Proving Temple's hypothesis for ¹A₁g, ³Eu and ¹Eu in two electrons on charges 3/2, 1/2, 1/2, 1/2 and 1/2 (centred square, R = 2.5 bohr)

Two electrons move in the continuum around fixed point charges: X(2), X(3), X(4) and X(5) go round a square, at a distance R from X(1) at its centre, where R = 2.5. In atomic units Ĥ = h₁ + h₂ + 1/r₁₂, with h = −∇²/2 − (3/2)/r_X(1) − (1/2)/r_X(2) − (1/2)/r_X(3) − (1/2)/r_X(4) − (1/2)/r_X(5). Energies omit the Coulomb energy among the centres, 4·(3/4)/2.5 + 4·(1/4)/3.536 + 2·(1/4)/5 ≈ 1.583. The point group is D4h, with X(1) at (0, 0, 0) and X(2) at (2.50, 0, 0) and the others placed by symmetry. In each of the sectors ¹A₁g (totally symmetric), ³Eu (transforming like x) and ¹Eu, the levels are E₀ ≤ E₁ ≤ …, with each multiplet counted once. How much repulsion must a bound on E₁ keep for Temple's inequality to bound E₀?

Bounds are rounded outwards (lower ones and ρ down, upper ones up). Gaps and widths come from the printed numbers, and the gaps are rounded up.

For a normalized ψ of K symmetrized correlated Gaussians, λ = ⟨Ĥ⟩ is an upper bound and r = (Ĥ − λ)ψ is the residual. If λ < ρ ≤ E₁, then (Ĥ − E₀)(Ĥ − ρ) ≥ 0, which gives Temple's E₀ ≥ λ − ‖r‖²/(ρ − λ). Even with half its kinetic energy, h is certified to stay above −3.3. So with T the electrons' kinetic energy and any s > 0, Ĥ + c ≥ (T + s)/2 for c = 6.6 + s/2. Dividing the product by Ĥ + c discounts the residual's short wavelengths, and gives the weighted bound E₀ ≥ λ − μ(ρ + c)/(ρ − λ) for a certified μ ≥ 2⟨r|(T + s)⁻¹|r⟩. Both norms are rounded up far enough to cover the rounding of λ.

The states of h below −0.282 are counted by the eigenvalues above 1 of its Birman–Schwinger kernel. Expanding that in 1425 Sturmians, with a bound on the rest, shows that eigenvalue number 31 is at most 0.964, so there are only 30: 6×a₁g + 5×eu + 4×a₂u + 2×b₁g + 2×b₂g + 2×eg + b₂u + b₁u. Gaussian orbitals |i⟩ approximate those, and 2×eu + b₁g + b₂g + 2×a₂u + eg + 3×a₁g more, marked °, allow for correlation. Bounds on their residuals prove h ≥ Σ eᵢ|i⟩⟨i| − 0.282(1 − P), where P projects on all 43. These are the main ones used below, with their radius about the centre of charge, their mean inverse distance from each kind of centre (which shows where they sit) and their e:

orbital | √⟨r²⟩ | ⟨1/r_X(1)⟩ | ⟨1/r_X(2)⟩ | e
1a₁g | 1.15 | 1.50 | 0.40 | −1.9259
1eu | 2.56 | 0.49 | 0.41 | −1.0398
2a₁g | 3.02 | 0.57 | 0.38 | −0.9346
3a₁g | 3.9 | 0.31 | 0.27 | −0.5784
2eu | 5.0 | 0.30 | 0.24 | −0.5282
4a₁g | 5.8 | 0.29 | 0.21 | −0.4815
3eu | 5.0 | 0.24 | 0.26 | −0.4180
4eu | 5.8 | 0.20 | 0.20 | −0.3658
5eu | 8.4 | 0.18 | 0.16 | −0.3175
7eu° | 4.0 | 0.73 | 0.36 | −0.0666
8a₁g° | 4.7 | 0.73 | 0.39 | −0.0567
9a₁g° | 2.5 | 1.27 | 0.46 | 0.1014

Without repulsion a configuration has its bare energy, the sum of its e. A state with an electron outside P is only known to lie above −1.9259 − 0.282 = −2.2079, a ceiling on every bound from these orbitals. Bazley's projection restores part of the repulsion: by Cauchy–Schwarz, 1/r₁₂ is at least the operator that is (Q r₁₂ Q)⁻¹ on a set Q of configurations and 0 elsewhere, so that replacement lowers every level. A bound is set either by an eigenvalue of the matrix inside Q or by something left outside. Q starts from the lowest two configurations. Each later step adds the lowest one outside if that holds the bound down, and otherwise the one that gains most at that step. The first few give a certificate: with their bare energies D on a diagonal and a rounded matrix M ≥ Q r₁₂ Q, completing squares in D + M⁻¹ − x leaves as many negative ones as there are eigenvalues below x. That is done with the exact M⁻¹ and shown rounded, without terms under 0.0005, and rounding M and x can leave it a little below the table's row for the same configurations. The conclusions use each table's last row, and not these short certificates. Each table also shows how far below λ the two bounds on E₀ fall with that ρ, rounded up.

¹A₁g has 9·10/2 (a₁g⊗a₁g) + 7·8/2 (eu⊗eu) + 6·7/2 (a₂u⊗a₂u) + 3·4/2 (b₁g⊗b₁g) + 3·4/2 (b₂g⊗b₂g) + 3·4/2 (eg⊗eg) + 1·2/2 (b₂u⊗b₂u) + 1·2/2 (b₁u⊗b₁u) = 114 configurations. With K = 128 (96 s), λ = −3.05486691, ‖r‖² = 0.0214, s = 2, c = 7.6 and μ = 7.46×10⁻⁷.

added to Q | its bare energy | ρ set by | ρ | ρ − λ | Temple gap | weighted gap
nothing |  | 1a₁g 2a₁g | −2.861 | 0.19386691 | 0.111 | 0.00001824
(1a₁g)² | −1.9259 − 1.9259 = −3.8518 | 1a₁g 2a₁g | −2.861 | 0.19386691 | 0.111 | 0.00001824
1a₁g 2a₁g | −1.9259 − 0.9346 = −2.8605 | 1a₁g 3a₁g | −2.505 | 0.54986691 | 0.0390 | 0.00000692
1a₁g 3a₁g | −1.9259 − 0.5784 = −2.5043 | Q's matrix | −2.475 | 0.57986691 | 0.0370 | 0.00000660
1a₁g 9a₁g° | −1.9259 + 0.1014 = −1.8245 | Q's matrix | −2.467 | 0.58786691 | 0.0365 | 0.00000652
1a₁g 4a₁g | −1.9259 − 0.4815 = −2.4074 | Q's matrix | −2.461 | 0.59386691 | 0.0361 | 0.00000646
1a₁g 8a₁g° | −1.9259 − 0.0567 = −1.9826 | Q's matrix | −2.458 | 0.59686691 | 0.0359 | 0.00000643
all 114 |  | Q's matrix | −2.434 | 0.62086691 | 0.0345 | 0.00000621

Dropping the repulsion already gives ρ > λ. For the first three, with x = −2.475:

rows of M | rows of M⁻¹, to four decimals | diagonal of D + M⁻¹ − x
1.452  −0.512  −0.063 | 0.7340  0.1272  0.0105 | −0.6428
−0.512  2.950  0.047 | 0.1272  0.3611  −0.0023 | −0.0244
−0.063  0.047  3.828 | 0.0105  −0.0023  0.2614 | 0.2321

The quadratic form is about −0.643(v₁ − 0.198v₂ − 0.016v₃)² + 0.232(v₃ − 0.001v₂)² + 0.0008v₂². Outside Q nothing is below 1a₁g 4a₁g at −2.4074, so E₁ ≥ −2.475.

³Eu has 9·7 (a₁g⊗eu) + 7·3 (eu⊗b₁g) + 7·3 (eu⊗b₂g) + 6·3 (a₂u⊗eg) + 3·1 (eg⊗b₂u) + 3·1 (eg⊗b₁u) = 129 configurations. With K = 128 (51 s), λ = −2.5738381, ‖r‖² = 0.0299, s = 2, c = 7.6 and μ = 5.59×10⁻⁶.

added to Q | its bare energy | ρ set by | ρ | ρ − λ | Temple gap | weighted gap
nothing |  | 1a₁g 2eu | −2.455 | 0.1188381 | 0.252 | 0.0002421
1a₁g 1eu | −1.9259 − 1.0398 = −2.9657 | 1a₁g 2eu | −2.455 | 0.1188381 | 0.252 | 0.0002421
1a₁g 2eu | −1.9259 − 0.5282 = −2.4541 | 1a₁g 3eu | −2.344 | 0.2298381 | 0.131 | 0.0001279
1a₁g 3eu | −1.9259 − 0.4180 = −2.3439 | 1a₁g 4eu | −2.292 | 0.2818381 | 0.107 | 0.0001053
1a₁g 4eu | −1.9259 − 0.3658 = −2.2917 | 1a₁g 5eu | −2.244 | 0.3298381 | 0.0907 | 0.0000908
1a₁g 5eu | −1.9259 − 0.3175 = −2.2434 | Q's matrix | −2.233 | 0.3408381 | 0.0878 | 0.0000881
1a₁g 7eu° | −1.9259 − 0.0666 = −1.9925 | Q's matrix | −2.230 | 0.3438381 | 0.0870 | 0.0000874
all 129 |  | Q's matrix | −2.226 | 0.3478381 | 0.0860 | 0.0000864

Dropping the repulsion already gives ρ > λ. For the first three, with x = −2.233:

rows of M | rows of M⁻¹, to four decimals | diagonal of D + M⁻¹ − x
2.76  −0.65  −0.05 | 0.3745  0.0511  0.0061 | −0.3582
−0.65  4.79  −0.21 | 0.0511  0.2161  0.0100 | −0.0050
−0.05  −0.21  4.81 | 0.0061  0.0100  0.2084 | 0.0975

The quadratic form is about −0.358(v₁ − 0.143v₂ − 0.017v₃)² + 0.0976(v₃ + 0.111v₂)² + 0.0011v₂². Outside Q nothing is below 1a₁g 4eu at −2.2917, so E₁ ≥ −2.2917.

¹Eu has 9·7 (a₁g⊗eu) + 7·3 (eu⊗b₁g) + 7·3 (eu⊗b₂g) + 6·3 (a₂u⊗eg) + 3·1 (eg⊗b₂u) + 3·1 (eg⊗b₁u) = 129 configurations. With K = 128 (48 s), λ = −2.523216, ‖r‖² = 0.0338, s = 2, c = 7.6 and μ = 6.51×10⁻⁶.

added to Q | its bare energy | ρ set by | ρ | ρ − λ | Temple gap | weighted gap
nothing |  | 1a₁g 2eu | −2.455 | 0.068216 | 0.496 | 0.000491
1a₁g 1eu | −1.9259 − 1.0398 = −2.9657 | 1a₁g 2eu | −2.455 | 0.068216 | 0.496 | 0.000491
1a₁g 2eu | −1.9259 − 0.5282 = −2.4541 | 1a₁g 3eu | −2.344 | 0.179216 | 0.189 | 0.000191
1a₁g 3eu | −1.9259 − 0.4180 = −2.3439 | 1a₁g 4eu | −2.292 | 0.231216 | 0.147 | 0.000150
1a₁g 4eu | −1.9259 − 0.3658 = −2.2917 | 1a₁g 5eu | −2.244 | 0.279216 | 0.122 | 0.000125
1a₁g 5eu | −1.9259 − 0.3175 = −2.2434 | Q's matrix | −2.221 | 0.302216 | 0.112 | 0.000116
1a₁g 7eu° | −1.9259 − 0.0666 = −1.9925 | Q's matrix | −2.217 | 0.306216 | 0.111 | 0.000115
all 129 |  | Q's matrix | −2.213 | 0.310216 | 0.109 | 0.000114

Dropping the repulsion already gives ρ > λ. For the first three, with x = −2.219:

rows of M | rows of M⁻¹, to four decimals | diagonal of D + M⁻¹ − x
2.47  −0.77  −0.07 | 0.4269  0.0699  0.0094 | −0.3198
−0.77  4.73  −0.22 | 0.0699  0.2233  0.0112 | −0.0118
−0.07  −0.22  4.81 | 0.0094  0.0112  0.2086 | 0.0837

The quadratic form is about −0.320(v₁ − 0.219v₂ − 0.029v₃)² + 0.0839(v₃ + 0.158v₂)² + 0.0014v₂². Outside Q nothing is below 1a₁g 4eu at −2.2917, so E₁ ≥ −2.2917.

Below, E₀ is enclosed by λ and the smallest gap. Separate Ritz calculations bound E₁ from above. The width of E₀'s enclosure is given relative to the ionization energy (the ion's ground energy, from a separate trial function, less this level's upper bound: −1.925 + 3.054 = 1.129 for ¹A₁g, −1.925 + 2.573 = 0.648 for ³Eu, −1.925 + 2.523 = 0.598 for ¹Eu).

sector | leading configurations of E₀ → E₁ (uncertified) | E₀ | width | E₁ | E₁ − E₀
¹A₁g | (1a₁g)² (88%) → 1a₁g 2a₁g (70%) | [−3.05487312, −3.05486691] | 0.00055% | [−2.434, −2.409] | [0.620, 0.646]
³Eu | 1a₁g 1eu (95%) → 1a₁g 2eu (76%) | [−2.5739245, −2.5738381] | 0.013% | [−2.226, −2.221] | [0.347, 0.353]
¹Eu | 1a₁g 1eu (89%) → 1a₁g 2eu (62%) | [−2.523330, −2.523216] | 0.019% | [−2.213, −2.205] | [0.310, 0.319]

The second Ritz value of ψ's Gaussians, −2.407 in ¹A₁g, −2.215 in ³Eu and −2.202 in ¹Eu, is above E₁ and would be a false ρ. The lowest triplet is ³Eu, as the same methods give ³A₁g ≥ −2.5144, ³A₂u ≥ −2.4358, ³B₁g ≥ −2.3565 and at least −2.2683 in every other sector.